Certified correlations of the spin-½ XXZ chain with off-diagonal exchange

Each site n ∈ ℤ has a spin Sₙ of length ½ (ħ = 1), and

H = Σₙ [SˣₙSˣₙ₊₁ + SʸₙSʸₙ₊₁ + 2 SᶻₙSᶻₙ₊₁ + 0.5 (SᶻₙSˣₙ₊₁ + SˣₙSᶻₙ₊₁)].

Bound the mean of O = SˣₙSˣₙ₊₁ + SʸₙSʸₙ₊₁, averaged over n, in every ground state, and then other correlations.

Bounds are rounded outwards (lower ones down, upper ones up). Widths come from the printed bounds.

The spectrum of O runs from −0.5 to 0.5. A matrix-product state of bond dimension χ = 32 has energy at most U = −0.6391 per site. A ground state of H is a trial state for H + tΣₙO, so if that operator's energy is at least L(t), then t⟨O⟩ ≥ L(t) − U.

For t = 2, that operator is the sum of the translates of

K = 1.5 (Sˣ₁Sˣ₂ + Sʸ₁Sʸ₂) + 1.5 (Sˣ₂Sˣ₃ + Sʸ₂Sʸ₃) + Sᶻ₁Sᶻ₂ + Sᶻ₂Sᶻ₃ + 0.25 (Sᶻ₁Sˣ₂ + Sˣ₁Sᶻ₂) + 0.25 (Sᶻ₂Sˣ₃ + Sˣ₂Sᶻ₃).

The lowest of the 8 levels of K is −1.3443. The lowest is a root of 128λ³ − 180λ + 69. So ⟨O⟩ ≥ (−1.345 + 0.6391)/2 ≥ −0.353.

For t = −0.5, take

K = 0.25 (Sˣ₁Sˣ₂ + Sʸ₁Sʸ₂) + 0.25 (Sˣ₂Sˣ₃ + Sʸ₂Sʸ₃) + Sᶻ₁Sᶻ₂ + Sᶻ₂Sᶻ₃ + 0.25 (Sᶻ₁Sˣ₂ + Sˣ₁Sᶻ₂) + 0.25 (Sᶻ₂Sˣ₃ + Sˣ₂Sᶻ₃).

The lowest of the 8 levels of K is −0.5769. The lowest is a root of 256λ³ − 80λ + 3. So ⟨O⟩ ≤ (−0.577 + 0.6391)/(−0.5) ≤ −0.124.

Averaged over translations, any state's density matrix on S₁…S₆ has equal marginals on its first and last five spins. Minimizing the energy over all such matrices, at round values of t picked with hindsight from the optimization below, gives:

t | L(t) | ⟨O⟩
−1 | −0.530 | ≤ −0.109
−0.5 | −0.563 | ≤ −0.152
−0.2 | −0.6141 | ≤ −0.125
0.5 | −0.794 | ≥ −0.310
1 | −0.943 | ≥ −0.304
2 | −1.258 | ≥ −0.310

With t optimized for each side, and shown rounded, the interval closes as follows. Each row rests on separate certificates, which are not printed. At infinite t, H drops out, which leaves a bound on O alone, such as an end of its spectrum. Widths are fractions of the operator's spectral range.

cluster | L(0) | best t (lower, upper) | ⟨O⟩ | width | time
S₁S₂ | −1.00001 | ∞, −0.94 | −0.5 to −0.115 | 39% | 0.02 s
S₁S₂S₃ | −0.697 | 4.1, −0.658 | −0.350 to −0.132 | 22% | 0.02 s
S₁…S₄ | −0.697 | 4.1, −0.658 | −0.350 to −0.132 | 22% | 0.03 s
S₁…S₅ | −0.660 | 0.859, −0.42 | −0.303 to −0.155 | 15% | 0.04 s
S₁…S₆ | −0.660 | 0.859, −0.42 | −0.303 to −0.155 | 15% | 0.2 s

Without any U, S₁…S₆ allows −0.334 to 0.334; with U = −0.551 (χ = 1), −0.334 to −0.022; with U = −0.6362 (χ = 2), −0.307 to −0.148.

The same method bounds other means. The last two columns, from the density matrix that gives L(0) and from the trial state, are uncertified.

operator | spectral range | proved on S₁…S₆ | width | at L(0) | trial state
SˣₙSˣₙ₊₁ + SʸₙSʸₙ₊₁ | 1 | −0.303 to −0.155 | 15% | −0.241 | −0.204
SᶻₙSᶻₙ₊₁ | 0.5 | −0.224 to −0.155 | 14% | −0.192 | −0.196
SᶻₙSˣₙ₊₁ + SˣₙSᶻₙ₊₁ | 1 | −0.140 to 0.007 | 15% | −0.066 | −0.086
SˣₙSˣₙ₊₁ | 0.5 | −0.166 to −0.082 | 17% | −0.126 | −0.110
SʸₙSʸₙ₊₁ | 0.5 | −0.158 to −0.067 | 18% | −0.115 | −0.094
SˣₙSˣₙ₊₂ | 0.5 | −0.008 to 0.104 | 22% | 0.045 | 0.040
SᶻₙSᶻₙ₊₂ | 0.5 | 0.074 to 0.202 | 26% | 0.143 | 0.155
SʸₙSʸₙ₊₂ | 0.5 | −0.018 to 0.091 | 22% | 0.033 | 0.021
SˣₙSˣₙ₊₃ | 0.5 | −0.111 to −0.001 | 22% | −0.054 | −0.034

The signs of ⟨SᶻₙSˣₙ₊₁ + SˣₙSᶻₙ₊₁⟩, ⟨SˣₙSˣₙ₊₂⟩ and ⟨SʸₙSʸₙ₊₂⟩ stay open.